Handy–Bessis bounds for the well 2x¹² + 5x¹⁰

A particle on the whole line has H = p² + V, with V = 2x¹² + 5x¹⁰ and ħ = 2m = 1. Bound the lowest level, E₀.

Bounds, including derived ones, are rounded outwards (lower ones down, upper ones up). Widths come from the printed numbers.

The lowest state has no node, so μₜ = ∫xᵗψ dx are the moments of a positive measure. For a test function h, (H − E)h = R with
  R = −h″ + (2x¹² + 5x¹⁰ − E)h.
At E = E₀, ∫Rψ dx = 0. Taking h = xᵗ for even t gives
  2μₜ₊₁₂ + 5μₜ₊₁₀ − Eμₜ − t(t − 1)μₜ₋₂ = 0
With μ₀ = 1, in terms of E, μ₂, μ₄, μ₆, μ₈ and μ₁₀,
  μ₁₂ = 0.5E − 2.5μ₁₀
  μ₁₄ = 1 − 1.25E + 0.5Eμ₂ + 6.25μ₁₀
  μ₁₆ = −2.5 + 3.125E + 6μ₂ − 1.25Eμ₂ + 0.5Eμ₄ − 15.625μ₁₀
  μ₁₈ = (100 − 125E − 240μ₂ + 50Eμ₂ + 240μ₄ − 20Eμ₄ + 8Eμ₆ + 625μ₁₀)/16
  μ₂₀ = (−500 + 625E + 1200μ₂ − 250Eμ₂ − 1200μ₄ + 100Eμ₄ + 896μ₆ − 40Eμ₆ + 16Eμ₈ − 3125μ₁₀)/32

Their Hankel matrix must be positive. For instance,
  μ₈μ₁₂ − μ₁₀² = 0.5Eμ₈ − μ₁₀² − 2.5μ₁₀μ₈ ≥ 0
  μ₁₀μ₁₄ − μ₁₂² = −0.25E² + μ₁₀ + 1.25Eμ₁₀ + 0.5Eμ₁₀μ₂ ≥ 0
Where that fails, some h has R > 0, which the integral above forbids at E₀. At E = 1,
  h = x⁴ − 6x² + 9.4
  h″ = 12x² − 12
  R = 2x¹⁶ − 7x¹⁴ − 11.2x¹² + 47x¹⁰ − x⁴ − 6x² + 2.6
R is positive, with minimum 0.44 at x ≈ ±0.657. As h > 0 too, the local energy E + R/h exceeds E, and E₀ > 1 (Barta).
At E = 2.5,
  h = x⁶ − 10x⁴ + 35x² − 29
  h″ = 30x⁴ − 120x² + 70
  R = 2x¹⁸ − 15x¹⁶ + 20x¹⁴ + 117x¹² − 145x¹⁰ − 2.5x⁶ − 5x⁴ + 32.5x² + 2.5
R is positive, with minimum 2.5 at x = 0. Here h changes sign at x ≈ ±1.09. Kept only where h < 0, so that hR < 0, the test function is a trial state of energy below E, so E₀ < 2.5.
The table has the best bounds found as more moments are used, each with an exactly checked h. Diagonalization guides the search for E. The interval's width is relative to the first excitation energy, E₁ − E₀ ≈ 5.28.

moments up to | largest parity block | E₀ | width | seconds
x¹² | 4 | ≥ −0.1 | — | 0.03
x¹⁴ | 4 | ≥ −0.1 | — | 0.03
x¹⁶ | 5 | ≥ 1.1 | — | 0.03
x²⁰ | 6 | [1.69, 1.99] | 0.057 | 0.05
x²⁴ | 7 | [1.74, 1.827] | 0.016 | 0.06
x²⁸ | 8 | [1.793, 1.811] | 0.0034 | 0.07
x³² | 9 | [1.7971, 1.8003] | 6.1×10⁻⁴ | 0.1
x⁴⁰ | 11 | [1.79916, 1.799278] | 2.2×10⁻⁵ | 0.2

Any positive factor may multiply both the measure and the test function, which changes the recursion. With moments up to x²⁰, and factors scaled to the diagonalized state's size:

factor | E₀ | width
exp(−0.6x²) | [1.73, 2.09] | 0.068
exp(−1.4x²) | [1.60, 2.00] | 0.076
exp(−3x²) | [1.51, 1.95] | 0.083
exp(−0.6x⁴) | [1.775, 2.00] | 0.043
exp(−1.5x⁴) | [1.71, 2.01] | 0.057
exp(−4x⁴) | ≤ 3.0 | —

With the factor exp(−0.6x⁴),
  R = −h″ + 4.8x³h′ + (2x¹² + 5x¹⁰ − 5.76x⁶ + 7.2x² − E)h
  2μₜ₊₁₂ + 5μₜ₊₁₀ − 5.76μₜ₊₆ + 2.4(2t + 3)μₜ₊₂ − Eμₜ − t(t − 1)μₜ₋₂ = 0
At E = 1.77,
  h = x⁸ − 4.2x⁶ + 6.2x⁴ − 7.6x² + 8.57
  h′ = 8x⁷ − 25.2x⁵ + 24.8x³ − 15.2x
  h″ = 56x⁶ − 126x⁴ + 74.4x² − 15.2
  R = 2x²⁰ − 3.4x¹⁸ − 8.6x¹⁶ + 10.04x¹⁴ + 3.332x¹² + 52.738x¹⁰ − 109.194x⁸ + 65.7508x⁶ − 12.654x⁴ + 0.756x² + 0.0311
R is positive, with minimum 0.030 at x ≈ ±0.377. Also h > 0, so E₀ > 1.77.
At E = 1.84,
  h = x¹⁰ − 10x⁸ + 36x⁶ − 51x⁴ + 63x² − 68.6
  h′ = 10x⁹ − 80x⁷ + 216x⁵ − 204x³ + 126x
  h″ = 90x⁸ − 560x⁶ + 1080x⁴ − 612x² + 126
  R = 2x²² − 15x²⁰ + 22x¹⁸ + 72.24x¹⁶ − 71.4x¹⁴ + 25.64x¹² − 507.08x¹⁰ + 861.52x⁸ − 457.504x⁶ + 72.24x⁴ + 2.16x² + 0.224
R is positive, with minimum 0.18 at x ≈ ±0.668. Here h changes sign at x ≈ ±1.31, so E₀ < 1.84.

moments up to | E₀ with this factor | width | seconds
x¹² | ≥ −0.1 | — | 0.02
x¹⁴ | [−0.1, 2.9] | 0.57 | 0.04
x¹⁶ | [1.1, 2.9] | 0.34 | 0.04
x²⁰ | [1.775, 2.00] | 0.043 | 0.06
x²⁴ | [1.789, 1.818] | 0.0055 | 0.06
x²⁸ | [1.7964, 1.8001] | 7.0×10⁻⁴ | 0.09
x³² | [1.79914, 1.7999] | 1.4×10⁻⁴ | 0.1
x⁴⁰ | [1.7992426, 1.799260] | 3.3×10⁻⁶ | 0.2

Let E* be the lowest level for odd states. With test functions x exp(−0.6x⁴) h,
  R = −h″ + (4.8x³ − 2x⁻¹)h′ + (2x¹² + 5x¹⁰ − 5.76x⁶ + 12x² − E)h
  2μₜ₊₁₂ + 5μₜ₊₁₀ − 5.76μₜ₊₆ + 2.4(2t + 5)μₜ₊₂ − Eμₜ − t(t + 1)μₜ₋₂ = 0
  μ₁₂ = 0.5E − 6μ₂ + 2.88μ₆ − 2.5μ₁₀
  μ₁₄ = 3 − 1.25E + 15μ₂ + 0.5Eμ₂ − 10.8μ₄ − 7.2μ₆ + 2.88μ₈ + 6.25μ₁₀
  μ₁₆ = −7.5 + 3.125E − 27.5μ₂ − 1.25Eμ₂ + 27μ₄ + 0.5Eμ₄ + 2.4μ₆ − 7.2μ₈ − 12.745μ₁₀
At E = 7,
  h = x⁸ − 4x⁶ + 6.5x⁴ − 7.94x² + 6.8
  h′ = 8x⁷ − 24x⁵ + 26x³ − 15.88x
  h″ = 56x⁶ − 120x⁴ + 78x² − 15.88
  R = 2x²⁰ − 3x¹⁸ − 7x¹⁶ + 10.86x¹⁴ − 3.06x¹² + 46.96x¹⁰ − 124.4656x⁸ + 119.632x⁶ − 49.004x⁴ + 7.18x² + 0.04
R is positive, with minimum 0.013 at x ≈ ±0.665. Also h > 0, so E* > 7.
At E = 7.16,
  h = x¹⁰ − 8x⁸ + 23x⁶ − 33x⁴ + 38.5x² − 32.3
  h′ = 10x⁹ − 64x⁷ + 138x⁵ − 132x³ + 77x
  h″ = 90x⁸ − 448x⁶ + 690x⁴ − 396x² + 77
  R = 2x²² − 11x²⁰ + 6x¹⁸ + 43.24x¹⁶ − 41.92x¹⁴ + 55.42x¹² − 381.78x¹⁰ + 663.92x⁸ − 432.232x⁶ + 101.88x⁴ − 3.26x² + 0.268
R is positive, with minimum 0.12 at x ≈ ±0.772. Here h changes sign at x ≈ ±1.38, so E* < 7.16.
Moments up to x⁴⁰ put E* in [7.076400, 7.076443], and E* − E₀ in [5.2771400, 5.2772004].